Three-index conditions on a few orbitals: HBSH⁺ with B–S at 2.4 Å, (8e, 8o)

The model geometry is planar Cs, with these bond lengths in Å: B–S 1.68; B–H1 1.19; S–H2 1.37. Angles: S–B–H1 180°, H2–S–B 88°. From there B–S is set to 2.4 Å, the pieces moving rigidly. H is the Coulomb Hamiltonian of 8 electrons in the 8 natural orbitals of a ¹A′ CASSCF/cc-pVDZ solution, with 7 inner orbitals (6 a′, 1 a″) kept full. This finite model is defined by its integrals in double precision, and its lower bounds say nothing about the continuum.

Orbitals (Cs labels; main atomic weights; outer means beyond the valence shells):
1 (a′): mainly s; S 3s 84%, H2 1s 10%
2 (a′): σ(S–H2); S 3p 62%, H2 1s 32%
3 (a″): S 3pπ
4 (a′): σ(B–S); S 3p 45%, B 2p 27%
5 (a′): σ*(B–S); S 3p 54%, B 2p 21%
6 (a″): B 2pπ
7 (a′): σ*(S–H2); H2 1s 50%, S 3p 35%
8 (a′): outer S d

The determinant Φ with occupations |22220000⟩ lies at −422.9584 hartree. E is H's lowest singlet eigenvalue, in millihartree (mEh) from there, and −E will be called the correlation energy. On which orbitals must T1 and T2′ be imposed to mend the DQG lower bound?

Energy bounds are rounded outwards (lower ones down, upper ones up). The gaps and percentages that follow come from the printed numbers.

⟨H⟩ is linear in the one- and two-electron density matrices (the moments), so its minimum under conditions that every state obeys is a lower bound, here certified in interval arithmetic. The minimizing moments are called the optimum. With annihilators a, occupations n = a†a and their total N, ⟨B†B⟩ ≥ 0 for any linear combination B of monomials aa (D), a†a† (Q) or a†a (G). For aaa (T1) or a†aa (T2), the three-electron terms cancel in ⟨B†B + BB†⟩ ≥ 0. T2′ is ⟨B†B + CC†⟩ ≥ 0, where C is of type a†aa and B adds single annihilators to it. The moments are spin-invariant, and obey the sum rules ⟨X(N − 8)⟩ = ⟨XS_z⟩ = 0 for X = 1 or a†a.

Full CI (924 ¹A′ functions) gives a state Ψ with the leading weights |22220000⟩ 0.916, |22202000⟩ 0.030, |22111100⟩ 0.018, |20220020⟩ 0.0099, |22020200⟩ 0.0041, |22200200⟩ 0.0024 and occupations 1.991, 1.966, 1.965, 1.905, 0.095, 0.037, 0.030, 0.012. Ψ proves E ≤ −91.360 and is numerically exact, so a lower bound's gap to that is its own slack. DQG gives E ≥ −113.4 in 0.6 s, a gap of 22.04 mEh, or 24% of the correlation energy.

Restricted to k orbitals, T1 and T2′ are matrices with one row for each operator, or k(2k² − k + 1) spin-adapted rows. The DQG optimum, with (uncertified) occupations 1.979, 1.957, 1.945, 1.891, 0.119, 0.050, 0.038, 0.021, violates them by over 10⁻⁵ on 10 of the 28 pairs, 50 of the 56 triples and 70 of the 70 quadruples of orbitals. An eigenvalue is the least value of a condition's mean square over B with coefficients of norm 1. Each line below adds the conditions on one of the most violated sets to DQG, or on all sets of a size at once, as separate matrices.
orbitals | rows | lowest eigenvalue | E ≥ | DQG gap closed
{2,4} | 14 | −0.0029 | −113.4 | 0%
{1,8} | 14 | −0.0028 | −113.2 | 0.9%
{2,6,7} | 48 | −0.0062 | −113.1 | 1.4%
{2,3,7} | 48 | −0.0055 | −112.9 | 2.3%
{3,6,8} | 48 | −0.0047 | −113.1 | 1.4%
{3,4,5,6} | 116 | −0.010 | −111.9 | 6.8%
{2,4,5,7} | 116 | −0.0072 | −112.9 | 2.3%
{2,4,5,8} | 116 | −0.0071 | −113.0 | 1.8%
{2,3,7,8} | 116 | −0.0070 | −112.2 | 5.4%
all pairs | 392 | – | −113.1 | 1.4%
all triples | 2688 | – | −111.17 | 10%
all quadruples | 8120 | – | −107.39 | 27%

Now grow the best of those quadruples, 3 [S 3pπ], 4 [σ(B–S)], 5 [σ*(B–S)] and 6 [B 2pπ], by adding each time the orbital that exposes the lowest eigenvalue. The DQG optimum violates T1 on the set. For B = a₆↑a₅↑a₄↑ (braces are anticommutators), {B†, B} = n₄↑n₅↑n₆↑ + (1−n₄↑)(1−n₅↑)(1−n₆↑) = 1 − n₄↑ − n₅↑ − n₆↑ + n₄↑n₅↑ + n₄↑n₆↑ + n₅↑n₆↑ has the mean 0.002 in Ψ, but −0.003 in that optimum.
The DQG optimum violates T2′ on the set. Take B₁ = a†₄↓a₆↑a₄↑ and B₂ = a†₃↓a₅↑a₄↑.
rounded mean of | Ψ | DQG
{B₁†, B₁} = n₄↑(1−n₄↓)n₆↑ + (1−n₄↑)n₄↓(1−n₆↑) = n₄↓ − n₄↑n₄↓ + n₄↑n₆↑ − n₄↓n₆↑ | 0.0149 | 0.0141
{B₂†, B₂} = (1−n₃↓)n₄↑n₅↑ + n₃↓(1−n₄↑)(1−n₅↑) | 0.0055 | −0.0002
{B₁†, B₂} = −[n₄↑ + (1−n₄↑)]a†₃↓a†₆↑a₅↑a₄↓ = −a†₃↓a†₆↑a₅↑a₄↓ | 0.0059 | 0.0075
The last column's −0.0002 for B₂ is already impossible, and the cross term makes it worse. For B = B₁ − 2B₂, ⟨B†B + BB†⟩ = 0.0141 − 4×0.0002 − 4×0.0075 = −0.0167, against 0.0133 in Ψ. With 116 rows on {3,4,5,6} (0.8 s), E ≥ −111.9: 6.8% of the DQG gap is closed.

Adding orbital 1, 2, 7 or 8 would expose an eigenvalue of −0.0068, −0.0046, −0.0053 or −0.0053, so 1 [mainly s] is next. The previous optimum violates T1 on the enlarged set. Take B₁ = a₄↑a₃↑a₁↑ and B₂ = a₆↑a₅↑a₁↑.
rounded mean of | Ψ | optimum
{B₁†, B₁} = n₁↑n₃↑n₄↑ + (1−n₁↑)(1−n₃↑)(1−n₄↑) = 1 − n₁↑ − n₃↑ − n₄↑ + n₁↑n₃↑ + n₁↑n₄↑ + n₃↑n₄↑ | 0.9344 | 0.9264
{B₂†, B₂} = n₁↑n₅↑n₆↑ + (1−n₁↑)(1−n₅↑)(1−n₆↑) | 0.0053 | 0.0022
{B₁†, B₂} = [n₁↑ + (1−n₁↑)]a†₃↑a†₄↑a₆↑a₅↑ = a†₃↑a†₄↑a₆↑a₅↑ | 0.0501 | 0.0558
In the last column the cross term's size exceeds the Cauchy–Schwarz limit √(0.9264×0.0022) = 0.0451. For B = B₁ − 13B₂, ⟨B†B + BB†⟩ = 0.9264 + 169×0.0022 − 26×0.0558 = −0.1526, against 0.5275 in Ψ.
The previous optimum violates T2′ on the enlarged set. Take B₁ = a†₁↓a₆↑a₅↑, B₂ = a†₄↓a₃↑a₁↑ and B₃ = a†₁↓a₄↑a₃↑, with {B₁†, B₂} = 0.
rounded mean of | Ψ | optimum
{B₁†, B₁} = (1−n₁↓)n₅↑n₆↑ + n₁↓(1−n₅↑)(1−n₆↑) = n₁↓ − n₁↓n₅↑ − n₁↓n₆↑ + n₅↑n₆↑ | 0.9353 | 0.9255
{B₂†, B₂} = n₁↑n₃↑(1−n₄↓) + (1−n₁↑)(1−n₃↑)n₄↓ | 0.0388 | 0.0397
{B₃†, B₃} = (1−n₁↓)n₃↑n₄↑ + n₁↓(1−n₃↑)(1−n₄↑) | 0.0068 | 0.0051
{B₁†, B₃} = [(1−n₁↓) + n₁↓]a†₅↑a†₆↑a₄↑a₃↑ = a†₅↑a†₆↑a₄↑a₃↑ | 0.0501 | 0.0558
{B₂†, B₃} = [n₃↑ + (1−n₃↑)]a†₁↑a†₁↓a₄↓a₄↑ = a†₁↑a†₁↓a₄↓a₄↑ | 0.0065 | 0.0114
For B = B₁ + 3B₂ − 12B₃, the last column gives ⟨B†B + BB†⟩ = 0.9255 + 9×0.0397 + 144×0.0051 − 24×0.0558 − 72×0.0114 = −0.1428, against 0.5933 in Ψ. With 230 rows on {1,3,4,5,6} (1.0 s), E ≥ −110.21: 14% of the DQG gap is closed.

Adding orbital 2, 7 or 8 would expose an eigenvalue of −0.0056, −0.0087 or −0.0053, so 7 [σ*(S–H2)] is next. The previous optimum violates T1 on the enlarged set. Take B₁ = a₇↑a₅↑a₄↑ and B₂ = a₆↑a₅↑a₃↑.
rounded mean of | Ψ | optimum
{B₁†, B₁} = n₄↑n₅↑n₇↑ + (1−n₄↑)(1−n₅↑)(1−n₇↑) = 1 − n₄↑ − n₅↑ − n₇↑ + n₄↑n₅↑ + n₄↑n₇↑ + n₅↑n₇↑ | 0.0043 | 0.0056
{B₂†, B₂} = n₃↑n₅↑n₆↑ + (1−n₃↑)(1−n₅↑)(1−n₆↑) | 0.0007 | 0.0001
{B₁†, B₂} = [n₅↑ + (1−n₅↑)]a†₄↑a†₇↑a₆↑a₃↑ = a†₄↑a†₇↑a₆↑a₃↑ | −0.0007 | −0.0026
In the last column the cross term's size exceeds the Cauchy–Schwarz limit √(0.0056×0.0001) = 0.0007. For B = B₁ + 2B₂, ⟨B†B + BB†⟩ = 0.0056 + 4×0.0001 − 4×0.0026 = −0.0044, against 0.0043 in Ψ.
The previous optimum violates T2′ on the enlarged set. Take B₁ = a†₇↓a₅↑a₃↑, B₂ = a†₇↓a₆↑a₄↑ and B₃ = a†₇↓a₇↑a₆↑.
rounded mean of | Ψ | optimum
{B₁†, B₁} = n₃↑n₅↑(1−n₇↓) + (1−n₃↑)(1−n₅↑)n₇↓ = n₇↓ + n₃↑n₅↑ − n₃↑n₇↓ − n₅↑n₇↓ | 0.0412 | 0.0487
{B₂†, B₂} = n₄↑n₆↑(1−n₇↓) + (1−n₄↑)(1−n₆↑)n₇↓ | 0.0126 | 0.0118
{B₃†, B₃} = n₆↑n₇↑(1−n₇↓) + (1−n₆↑)(1−n₇↑)n₇↓ | 0.0027 | −0.0003
{B₁†, B₂} = [(1−n₇↓) + n₇↓]a†₃↑a†₅↑a₆↑a₄↑ = a†₃↑a†₅↑a₆↑a₄↑ | −0.0195 | −0.0224
{B₁†, B₃} = [(1−n₇↓) + n₇↓]a†₃↑a†₅↑a₇↑a₆↑ = a†₃↑a†₅↑a₇↑a₆↑ | 0.0005 | −0.0013
{B₂†, B₃} = −[n₆↑(1−n₇↓) − (1−n₆↑)n₇↓]a†₄↑a₇↑ = −(n₆↑ − n₇↓)a†₄↑a₇↑ | −0.0003 | −0.0016
The last column's −0.0003 for B₃ is already impossible, and the cross terms make it worse. For B = B₁ + 2B₂ + 3B₃, ⟨B†B + BB†⟩ = 0.0487 + 4×0.0118 − 9×0.0003 − 4×0.0224 − 6×0.0013 − 12×0.0016 = −0.0234, against 0.0373 in Ψ. With 402 rows on {1,3,4,5,6,7} (1.6 s), E ≥ −107.12: 28% of the DQG gap is closed.

Adding orbital 2 or 8 would expose an eigenvalue of −0.0094 or −0.0088, so 2 [σ(S–H2)] is next. With 644 rows on {1,2,3,4,5,6,7} (2.8 s), E ≥ −101.50: 54% of the DQG gap is closed.

Orbital 8 [outer S d] comes last. With 968 rows on {1,2,3,4,5,6,7,8} (9.2 s), E ≥ −92.040: 97% of the DQG gap is closed, and 0.680 mEh (0.74% of the correlation energy) is left.

So 7 of the 8 orbitals, with 67% of the rows, bring 56% of what all 8 gain.